Bounds on the spin states of a linear trimer of e_g ions with nine electrons

The cluster has six orbitals and nine electrons, with model parameters in eV:
- ions A and C: orbitals z² and x²−y² at ε = 0, with z² raised by 0.3; U = 1.5, J = 0.3
- ion B: orbitals z² and x²−y² at ε = −0.5, with z² raised by 0.3; U = 1.5, J = 0.3
Each atom has Σ εᵢnᵢ + U Σ nᵢ↑nᵢ↓, plus Kanamori's (U − 5J/2)nᵢnⱼ − 2J Sᵢ·Sⱼ + J(c†ᵢ↑c†ᵢ↓cⱼ↓cⱼ↑ + h.c.) for each pair of its orbitals. The hopping −t Σσ (c†ᵢσ cⱼσ + h.c.) has t = 0.2 for A(z²)–B(z²) and B(z²)–C(z²).

E(S) is this finite model's lowest energy with total spin S, measured from 8.4 eV, the rounded minimum without hopping. Which spin is lowest, and how much of the Hilbert space does a proof need?

Bounds are rounded outwards (lower ones down, upper ones up, after a tiny safety margin that can shift even round values). Differences and percentages come from the printed numbers, and those marked ≤ are rounded up.

Write n(s) for an atom with n electrons and spin s. The atomic multiplets used below are
- A and C: 1(1/2) at 0.3; 2(0) at 1.376 and 2.224; 3(1/2) at 3.3; 4(0) at 6.6
- B: 1(1/2) at −0.2; 2(0) at 0.376 and 1.224; 3(1/2) at 1.8; 4(0) at 4.6

Sort the states of spin S into classes by the multiplet on each atom, merging classes that differ by a symmetry of the bond pattern. If a state's parts have lengths xₖ, then ⟨H⟩ ≥ Σ fₖxₖ² − 2Σ τₖₗxₖxₗ, where fₖ is class k's atomic energy and τₖₗ, for l < k, is the norm of the hopping between two classes. So this comparison matrix's lowest eigenvalue bounds E(S) from below. H also conserves the parity of the electron count in each of {A(z²), B(z²), C(z²)}, A(x²−y²), B(x²−y²) and C(x²−y²), so each parity sector can have its own matrix, and E(S) is at least the least of their bounds. Numerically a lowest state lies in (odd, even, even, even) for S = 1/2 and 3/2. There the matrix has nine classes for S = 1/2 and one class for S = 3/2.

class | A B C | f | τ to earlier rows, S = 1/2 | τ to earlier rows, S = 3/2 | x² at the bound, S = 1/2 | true weight
1 | 3(1/2) 3(1/2) 3(1/2) | 0 | – | – | 0.878 | 0.878
2 | 3(1/2) 4(0) 2(0) | 0.876 | 0.320 to 1 | no such state | 0.089 | 0.089
3 | 4(0) 3(1/2) 2(0) | 1.376 | 0.200 to 2 | no such state | 0.003 | 0.003
4 | 3(1/2) 4(0) 2(0) | 1.724 | 0.133 to 1 | no such state | 0.005 | 0.005
5 | 4(0) 2(0) 3(1/2) | 1.876 | 0.320 to 1, 0.171 to 3 | no such state | 0.023 | 0.023
6 | 4(0) 3(1/2) 2(0) | 2.224 | 0.200 to 4, 0.0707 to 5 | no such state | 0.0001 | 0.0001
7 | 4(0) 2(0) 3(1/2) | 2.724 | 0.133 to 1, 0.0707 to 3, 0.0293 to 6 | no such state | 0.002 | 0.002
8 | 4(0) 4(0) 1(1/2) | 3.1 | 0.0765 to 3, 0.185 to 6 | no such state | <10⁻⁵ | <10⁻⁵
9 | 4(0) 1(1/2) 4(0) | 4.6 | 0.108 to 5, 0.261 to 7 | no such state | 0.00003 | <10⁻⁵

With their entries unrounded, the matrices' lowest eigenvalues are at least −0.1696 and −0.0001. Next, keep all states below a cut in f. Alone they give an upper bound. Keeping their coupling to the rest, whose own block is replaced by floors from its comparison matrix, gives a lower bound. For S = 1/2 the cuts keep 24 and 64 of 70 states. The last row is a verified diagonalization, and the others took 0.2 s in all.

method | E(1/2) | E(3/2)
classes by charge alone | ≥ −0.276 | ≥ −0.201
classes by multiplet | ≥ −0.170 | ≥ −0.001
classes by multiplet and parity | ≥ −0.170 | ≥ −0.001
cut at 1 eV | [−0.170, −0.104] | [−0.001, 0.001]
cut at 3 eV | [−0.170, −0.169] | [−0.001, 0.001]
all states | [−0.1694, −0.1693] | [−0.0001, 0.0001]

For S = 1/2 the multiplet bound in the sector shown misses by at most 0.0003 eV. The ground state is a doublet, and the quartet is 169.2 to 169.5 meV higher. Given its upper bound, the rows down to classes by multiplet already exclude the other spin shown.

With every hopping scaled, the bound by multiplet and parity and a numerical eigenvector give these brackets.

factor | E(1/2) | E(3/2) | width/|E(1/2)|
0.25 | [−0.01168, −0.01167] | [−0.00001, 0.00001] | ≤0.09%
0.5 | [−0.04568, −0.04566] | [−0.00001, 0.00001] | ≤0.05%
1.5 | [−0.34650, −0.34574] | [−0.00001, 0.00001] | 0.22%
2 | [−0.5569, −0.5549] | [−0.12873, −0.12872] | 0.36%